Order of two Bloch levels at Γ in a tetragonal lattice with space group P4₃22

A particle in the infinite continuum has H = −∇² + V, with

V = −0.2 C₁ − 0.2 C₂
C₁ = cos x + cos y
C₂ = sin x sin z + sin y cos z

The coordinates are the phases bᵢ·r of the cell's reciprocal basis, so ∇² = ∂x² + ∂y² + 0.25∂z², with energies in units of ħ²b₁²/2m. Reciprocal vectors G = (h, j, l) have integer entries, and |G|² = h² + j² + 0.25l².

At Bloch vector k = (0, 0, 0), sector A is even under (x, y, z) → (−x, y, −z), and odd under (−x, −y, z + π). Sector B is even under (−x, y, −z) and (−y, x, z + 3π/2). Bound their lowest levels, E_A and E_B, and Δ = E_B − E_A.

Bounds and percentage ranges are rounded outwards (lower limits down, upper ones up). Percentages, and bounds on Δ for this V, come from the printed numbers.

Term by term V ≥ −(0.2×2 + 0.2×2) = −0.8, and subdividing the cell proves V ≥ v = −0.49.

Sector A has symmetrized waves of kinetic energy 0.25, 1, 1.25, …, of which eleven are needed.

function | kinetic energy t | mean square
f₁ = cos z | 0.25 | 1/2
f₂ = sin y | 1 | 1/2
f₃ = cos x cos z | 1.25 | 1/4
f₄ = cos y cos z | 1.25 | 1/4
f₅ = cos x sin y | 2 | 1/4
f₆ = sin x sin 2z | 2 | 1/4
f₇ = sin y cos 2z | 2 | 1/4
f₈ = cos x cos y cos z | 2.25 | 1/8
f₉ = cos x sin y cos 2z | 3 | 1/8
f₁₀ = cos 2x cos z | 4.25 | 1/4
f₁₁ = sin 2x sin 2z | 5 | 1/4

C₁f₁ = f₃ + f₄
C₂f₁ = (1/2) f₂ + (1/2) f₆ + (1/2) f₇
Vf₁ = −0.1 f₂ − 0.2 f₃ − 0.2 f₄ − 0.1 f₆ − 0.1 f₇
C₁f₃ = (1/2) f₁ + f₈ + (1/2) f₁₀
C₂f₃ = (1/2) f₅ + (1/2) f₉ + (1/4) f₁₁
Vf₃ = −0.1 f₁ − 0.1 f₅ − 0.2 f₈ − 0.1 f₉ − 0.1 f₁₀ − 0.05 f₁₁

So f₁ has energy θ = 0.25, and squared couplings (after normalization) w₂ = 0.1² = 0.01, w₃ = 0.2²/2 = 0.02, w₄ = 0.2²/2 = 0.02, w₆ = 0.1²/2 = 0.005 and w₇ = 0.1²/2 = 0.005. Orthogonal to f₁ and f₃, H ≥ t + v ≥ 1 − 0.49 = 0.51. So E = 0.161 is a lower bound if the Schur complement of H − E on f₁ and f₃ is nonnegative. Each other function lowers that by at most the product of its couplings over t + v − E, which leaves 1/2 × [[a, b], [b, c]], with
a = 0.089 − 0.01/0.349 − 0.02/0.599 − 0.01/1.349 ≥ 0.0195
c = 0.5445 − 0.005/1.349 − 0.01/1.599 − 0.0025/2.349 − 0.005/3.599 − 0.00125/4.349 ≥ 0.5317
b = −0.1
As a > 0 and ac ≥ b², E_A ≥ 0.161. From above, f₁ + u f₃ has energy (0.25 − 0.2 u + 0.625 u²)/(1 + 0.5 u²), and u = 0.2 gives E_A ≤ 0.231.

Sector B starts at t = 0, 1, 1.25, …, of which seven are needed.

function | t | mean square
g₁ = 1 | 0 | 1
g₂ = cos x + cos y | 1 | 1
g₃ = sin x sin z + sin y cos z | 1.25 | 1/2
g₄ = cos x cos y | 2 | 1/4
g₅ = cos x sin y cos z + sin x cos y sin z | 2.25 | 1/4
g₆ = cos 2x + cos 2y | 4 | 1
g₇ = sin 2x sin z + sin 2y cos z | 4.25 | 1/2

C₁g₁ = g₂
C₂g₁ = g₃
Vg₁ = −0.2 g₂ − 0.2 g₃
C₁g₂ = g₁ + 2 g₄ + (1/2) g₆
C₂g₂ = g₅ + (1/2) g₇
Vg₂ = −0.2 g₁ − 0.4 g₄ − 0.2 g₅ − 0.1 g₆ − 0.1 g₇

Here θ = 0, and w₂ = 0.2² = 0.04 and w₃ = 0.2²/2 = 0.02. Keeping g₁ and g₂, with E = −0.0633 below 1.25 − 0.49:
a = 0.0633 − 0.02/0.8233 ≥ 0.039
c = 1.0633 − 0.04/1.5733 − 0.01/1.8233 − 0.01/3.5733 − 0.005/3.8233 ≥ 1.02828
b = −0.2
As a > 0 and ac ≥ b², E_B ≥ −0.0633. From above, g₁ + u g₂ has energy (−0.4 u + u²)/(1 + u²), and u = 0.19 gives E_B ≤ −0.0385.

So far −0.2943 ≤ Δ ≤ −0.1995, which already puts B lower. Now let P project on a sector's n functions of least kinetic energy, listed above or not. Ritz's upper bound ignores the rest. Schur's lower bound keeps the couplings to them, but lowers V to −0.49 among them. Aronszajn's lowers W = V + 0.49 ≥ 0 to WP(PWP)⁻¹PW, and also bounds the second level, which Temple's inequality needs.

sector | n | Ritz (upper) | Schur | Aronszajn | Temple | (upper − best lower)/splitting | time
A | 1 | 0.250 | 0.149 | 0.164 | 0.040 | 35% | 4 ms
A | 4 | 0.1995 | 0.1902 | 0.1906 | 0.1826 | 3.6% | 4 ms
A | 10 | 0.19291 | 0.19246 | 0.19247 | 0.19121 | 0.18% | 5 ms
A | 25 | 0.1925270 | 0.1925221 | 0.1925222 | 0.1924950 | 0.0019% | 6 ms
B | 1 | 0.000 | −0.091 | −0.078 | −0.099 | 32% | 4 ms
B | 3 | −0.0533 | −0.0552 | −0.0550 | −0.0566 | 0.69% | 4 ms
B | 7 | −0.05454 | −0.05475 | −0.05474 | −0.05528 | 0.081% | 4 ms
B | 17 | −0.05472130 | −0.05472204 | −0.05472203 | −0.05472548 | 0.00030% | 5 ms

Hence −0.24724903 ≤ Δ ≤ −0.24724350, and B is lower. Among all the levels at this k (uncertified), E_A is shared by bands 2 and 3 and E_B is band 1.

First-order perturbation theory gives Δ = −0.25. Second order gives 0.25 − 0.01/0.75 − 0.04/1 − 0.01/1.75 ≈ 0.1909524 for A, which is provably too low, by 0.63% to 0.64% of |Δ|. For B it gives 0 − 0.04/1 − 0.02/1.25 ≈ −0.0560000, which is provably too low, by about 0.52% of |Δ|.

By Hellmann–Feynman, ⟨C⟩ is a level's slope in that term's amplitude. Every term has mean 0 in f₁ and g₁. The means in the converged states are uncertified, and the last column is proved.

term | mean in state A | in state B | Δ without the term
C₁ | 0.38 | 0.38 | [−0.248, −0.247]
C₂ | 0.18 | 0.15 | [−0.251, −0.249]